Weighted cluster bounds for the Hubbard model of poly(2,5-pyrrolylene methine)

An infinite chain of C5H4N units is modelled by one π orbital on each of the sites A, B, C, D, F (carbon); E (NH). Each cell's bonds, with the far end's cell offset in brackets, are of four types:
  α: A–B, C–D, with t = 2.6
  β: B–C, with t = 2.2
  γ: D–F, F–A(1), with t = 2.2
  δ: A–E, D–E, with t = 2.1
Coordination numbers are 3 for A and D, and 2 for B, C, E and F.

  H = −Σ_bonds t T_ij + Σ_sites [(U/2) q_i² + ε q_i],

with T_ij = Σ_σ (c†_iσ c_jσ + h.c.) and q_i = n_i − Z_i. Here U = 6; ε = 0, Z = 1 on A, B, C, D and F; ε = −1, Z = 2 on E. Energies are in eV. There are n = 7/6 electrons per site, or 7 per cell, and e is the ground-state energy per site. How well do clusters of 2 to 7 sites, and stars, bound e from below?

Bounds are rounded outwards (lower ones down, upper ones up), and levels are rounded down unless marked “about”. Unless stated otherwise, gaps and percentages come from the printed numbers.

Single bonds. Sharing each site's terms equally among its bonds writes H − μ Σ q_i, with μ = 4, as a sum of two-site operators h.
  α, 2 per cell (1 = A, 2 = B): h = −2.6 T_12 + q_1² + 1.5 q_2² − (4/3) q_1 − 2 q_2. With N = 0 to 4 electrons the lowest levels are 35/6, 0.2520, −4.1240, −3.0181 and −5/6.
  β, 1 per cell (1 = B, 2 = C): h = −2.2 T_12 + 1.5(q_1² + q_2²) − 2(q_1 + q_2). The levels are 7, 1.3, 1.5 − 0.1√2161 ≥ −3.1487, −2.7 and −1.
  γ, 2 per cell (1 = D, 2 = F): h = −2.2 T_12 + q_1² + 1.5 q_2² − (4/3) q_1 − 2 q_2. The levels are 35/6, 0.6406, −3.3519, −2.6183 and −5/6.
  δ, 2 per cell (1 = A, 2 = E): h = −2.1 T_12 + q_1² + 1.5 q_2² − (4/3) q_1 − 2.5 q_2. The levels are 40/3, 26/3 − (7/30)√181 ≥ 5.5274, −0.2384, −0.9544 and −1/3.
A cell has ⟨Σ q_i⟩ = 0, so e ≥ [2 × (−4.124) − 3.1487 + 2 × (−3.3519) + 2 × (−0.9544)]/6 ≥ −3.3349.

Stars. Give each site its own terms, with μ = 0.5, and half of each of its bonds. Its neighbours then enter through a single orbital 2, with hopping ½√(Σt²).
  A and D: Σt² = 2.6² + 2.2² + 2.1², so h = −√4.0025 T_12 + 3 q_1² − 0.5 q_1, with lowest level −2.7873 at N = 2.
  B and C: Σt² = 2.6² + 2.2², so h = −√2.9 T_12 + 3 q_1² − 0.5 q_1, with lowest level −2.2359 at N = 2.
  E: Σt² = 2 × 2.1², so h = −√2.205 T_12 + 3 q_1² − 1.5 q_1, with lowest level −0.8667 at N = 2.
  F: Σt² = 2 × 2.2², so h = −√2.42 T_12 + 3 q_1² − 0.5 q_1, with lowest level −1.9683 at N = 2.
So e ≥ [2 × (−2.7873) + 2 × (−2.2359) − 0.8667 − 1.9683]/6 = −2.1469.

Upper bounds come from trial states. Uncorrelated sites, filled at random so as to minimize just the on-site terms, have energy 0. A Hartree–Fock state in a doubled cell (local spins up to 0.30, hardly any net spin) gives e ≤ −1.5617. Matrix-product states of bond dimension 16, 40 and 100 give e ≤ −1.7041, −1.7221 and −1.7248. A gap is the distance from a lower bound to −1.7248, relative to the energy 1.7248 gained over the uncorrelated sites.

Anderson's clusters. Averaging a ground state over the lattice's symmetries keeps its energy and gives equivalent terms equal means. The equivalent sites are A ~ D and B ~ C. So if a cluster operator h has the same total coefficient, for each type of term, as one cell of H − μ Σ q_i, then 6e = ⟨h⟩, which is at least the lowest level λ of h over all sectors of particle number and Sᶻ. Each bound has its own best μ, and a cluster's means refer to a mixture of the lowest states of h with the right density. Several clusters (I, II, …) may share h, and then their λ add. In equal sharing, each of them counts once for every symmetric copy that it has per cell. The table gives the lower bound on e when each total is shared equally, and when the shares are optimized. Sites are named by position, so B1 is site B of cell 1.
row | sites | shape | bonds | largest sector | equal weights | optimized | gap | seconds
(a) | A0 B0 C0; D0 E0 F0; C0 D0 F0 | path; path; path | 1α 1β; 1γ 1δ; 1α 1γ | 9 | −2.4576 | −2.3230 | 35% | 0.2
(b) | A0 B0 C0; D0 E0 F0; D0 F0 A1 | path; path; path | 1α 1β; 1γ 1δ; 2γ | 9 | −2.6537 | −2.4242 | 41% | 0.2
(c) | C0 D0 E0 F0; A0 B0 C0 D0; C0 D0 F0 A1 | star; path; path | 1α 1γ 1δ; 2α 1β; 1α 2γ | 36 | −2.3090 | −2.0756 | 20% | 0.4
(d) | B0 C0 D0 E0 F0; A0 D0 E0 F0 A1 | tree; path | 1α 1β 1γ 1δ; 2γ 2δ | 100 | −2.2809 | −2.0052 | 16% | 0.6
(e) | A0 B0 C0 D0 E0 F0; A0 B0 C0 D0 F0 A1 | 5-ring, one dangling site; path | 2α 1β 1γ 2δ; 2α 1β 2γ | 400 | −2.0285 | −1.8793 | 9.0% | 1
(f) | A0 B0 C0 D0 E0 F0; B0 C0 D0 E0 F0 A1 | 5-ring, one dangling site; tree | 2α 1β 1γ 2δ; 1α 1β 2γ 1δ | 400 | −2.0418 | −1.8609 | 7.9% | 1
(g) | A0 B0 C0 D0 E0 F0 A1 | 5-ring, two dangling sites | 2α 1β 2γ 2δ | 1225 | −2.0458 | −1.8427 | 6.8% | 2
With equal weights (g) loses to some smaller cluster. Optimized, (d) with 5 sites beats every equal-weight row.

Number the sites as listed, from 1. Row (a) has bonds α 12, β 23 in I, γ 13, δ 12 in II and α 12, γ 23 in III. Its optimized weights, at μ = 1.05, round to
  h on I = −2 T_12 − 2.2 T_23 − 0.05 q_1² + 4.22 q_2² + 0.64 q_3² + 0.05 q_1 − 1.22 q_2 − 0.34 q_3.
  h on II = −0.78 T_13 − 4.2 T_12 + 1.92 q_1² + 3 q_2² + 0.56 q_3² − 2.05 q_2 − 1.41 q_1 + 0.42 q_3.
  h on III = −3.2 T_12 − 3.62 T_23 + 4.13 q_2² + 1.14 q_1² + 2.44 q_3² − 0.74 q_2 − 0.54 q_1 − 1.47 q_3.
With 0, 1, 2, … electrons the lowest levels are about 6.32, −0.52, −3.85, −4.067, −4.066, −1.58, 3.30 on I; 19.57, 6.67, −2.56, −3.124, −3.121, −1.51, 1.49 on II; 10.46, 1.55, −5.02, −6.749, −6.751, −2.14, 4.96 on III. The proved minima give e ≥ [−4.0671 − 3.1241 − 6.7510]/6 = −2.3237. A separate certificate, not shown, has less rounded coefficients, and its own minima over all particle numbers give −2.3230.

Row (g) has bonds α 12 34, β 23, γ 46 67, δ 15 45. In its certificate, at μ = 0.69, h is the sum over rows of the coefficient times the average of the operators.
operators | equal share | mean at equal shares (uncertified) | optimized coefficient, rounded
T_ij on α bonds, total −5.2:
  T_12 | 1/2 | 1.57 | −0.82
  T_34 | 1/2 | 1.47 | −4.38
T_ij on γ bonds, total −4.4:
  T_46 | 1/2 | 0.74 | −3.68
  T_67 | 1/2 | 1.63 | −0.72
T_ij on δ bonds, total −4.2:
  T_15 | 1/2 | 0.72 | −1.19
  T_45 | 1/2 | 0.69 | −3.01
q_i² on A and D, total 6:
  q_1² | 1/3 | 0.35 | 0.6
  q_4² | 1/3 | 0.38 | 5.58
  q_7² | 1/3 | 0.27 | −0.18
q_i² on B and C, total 6:
  q_2² | 1/2 | 0.35 | 1.74
  q_3² | 1/2 | 0.35 | 4.26
q_i on A and D, total −1.38:
  q_1 | 1/3 | 0.002 | −0.37
  q_4 | 1/3 | 0.01 | −0.8
  q_7 | 1/3 | −0.01 | −0.21
q_i on B and C, total −1.38:
  q_2 | 1/2 | 0.08 | −0.55
  q_3 | 1/2 | 0.08 | −0.83
The terms that leave no choice add −2.2 T_23 + 3 q_5² + 3 q_6² − 1.69 q_5 − 0.69 q_6.
The levels are about 33.83, 20.31, 8.72, 1.59, −3.47, −7.17, −9.92, −10.65, −11.056, −11.056, −10.63, −8.73, −5.97, 1.35, 11.55. The proved minimum gives e ≥ −11.0565/6 ≥ −1.8428. A separate certificate with less rounded coefficients gives −1.8427. Equal weights let ⟨T_67⟩ exceed ⟨T_46⟩ by 0.89, and the optimum brings both to about 1.20.

Reweighting (g) gains 0.2031, or 63% of its gap at equal weights. By the unrounded bounds of separate runs, reweighting only T_ij gives 51% of that gain, only q_i² gives 6% and only q_i gives under 1%. Reweighting all but T_ij gives 6%, all but q_i² gives 51% and all but q_i gives 98%.

The gap 0.1179 of (g) splits among the terms of H by the difference of their uncertified means:
term | coefficient per site | mean in the bound | in the best trial state | part of the gap
T_ij on α bonds | −13/15 | 1.204 | 1.246 | −0.036
T_ij on β bonds | −11/30 | 1.195 | 1.091 | 0.038
T_ij on γ bonds | −11/15 | 1.198 | 1.005 | 0.142
T_ij on δ bonds | −0.7 | 0.637 | 0.619 | 0.013
q_i² on A and D | 1 | 0.355 | 0.346 | −0.009
q_i² on B and C | 1 | 0.332 | 0.324 | −0.008
q_i² on E | 0.5 | 0.179 | 0.175 | −0.002
q_i² on F | 0.5 | 0.317 | 0.279 | −0.019
q_i on E | −1/6 | −0.171 | −0.168 | −0.001

Result: −1.8427 ≤ e ≤ −1.7248 eV, a gap of 6.8%. The lower bound comes from the separate certificate for row (g). The best mean-field energy found, −1.5617, is too high by 0.1631 to 0.2810.